Anticommutation bounds for the Kitaev model on a Möbius ladder with 7 rungs

With Pauli matrices X, Y, Z on 14 sites, H is the sum of
−XᵢXⱼ on i–j = 1–2, 3–4, 5–6, 7–14, 8–9, 10–11, 12–13
−YᵢYⱼ on i–j = 1–14, 2–3, 4–11, 5–12, 6–13, 7–8, 9–10
−3ZᵢZⱼ on i–j = 1–8, 2–9, 3–10, 4–5, 6–7, 11–12, 13–14
Bound its lowest eigenvalue E₀.

Bounds are rounded outwards (lower ones down, upper ones up). Percentages come from the printed bounds.

The 21 terms alone give E₀ ≥ −14×1 − 7×3 = −35. If strings P anticommute in pairs, (Σ cP)² = Σ c². Split H into such groups, and add up their minima:
  −X₁X₂ − Y₂Y₃ − 3Z₂Z₉ ≥ −√11
  −X₃X₄ − Y₄Y₁₁ − 3Z₄Z₅ ≥ −√11
  −X₅X₆ − Y₆Y₁₃ − 3Z₆Z₇ ≥ −√11
  −X₇X₁₄ − Y₁Y₁₄ − 3Z₁₃Z₁₄ ≥ −√11
  −X₈X₉ − Y₇Y₈ − 3Z₁Z₈ ≥ −√11
  −X₁₀X₁₁ − Y₉Y₁₀ − 3Z₃Z₁₀ ≥ −√11
  −X₁₂X₁₃ − Y₅Y₁₂ − 3Z₁₁Z₁₂ ≥ −√11
So E₀ ≥ −7×√11 ≥ −23.217.

From above, take a stabilizer state with Z₁Z₈ = Z₂Z₉ = Z₃Z₁₀ = Z₄Z₅ = Z₆Z₇ = Z₁₁Z₁₂ = Z₁₃Z₁₄ = +1. The other 14 terms average 0, as each anticommutes with one of these (X₁X₂ with Z₁Z₈, X₃X₄ with Z₃Z₁₀, X₅X₆ with Z₄Z₅, X₇X₁₄ with Z₆Z₇, X₈X₉ with Z₁Z₈, X₁₀X₁₁ with Z₃Z₁₀, X₁₂X₁₃ with Z₁₁Z₁₂, Y₁Y₁₄ with Z₁Z₈, …). So E₀ ≤ −7×3 = −21.

A Lanczos vector on 16,384 states certifies E₀ ≤ −22.83597. Relative to that upper bound, the groups are 1.7% off and the stabilizer state 8.0%. A moment bound minimizes ⟨H⟩ requiring only ⟨O†O⟩ ≥ 0, for O in the span of 1 and:
  the 42 single Paulis (14 moments after symmetry): no gain over −35
  the 21 terms, knowing only which anticommute (Lovász): E₀ ≥ −23.217, 1.7% off
  the terms, with their true products (112 moments): E₀ ≥ −23.217, 1.7% off
  + all strings on a site or bond (224 moments): E₀ ≥ −23.217, 1.7% off
  + products of touching terms (518 moments, 0.2 s): E₀ ≥ −22.871, 0.15% off
  + products of any two terms (2100 moments, 8 s): E₀ ≥ −22.858, 0.096% off

Uncertified means of each type of term:
term | Lovász | last relaxation | a ground state
XX | 0.301 | 0.239 | 0.227
YY | 0.301 | 0.286 | 0.283
ZZ | 0.905 | 0.913 | 0.918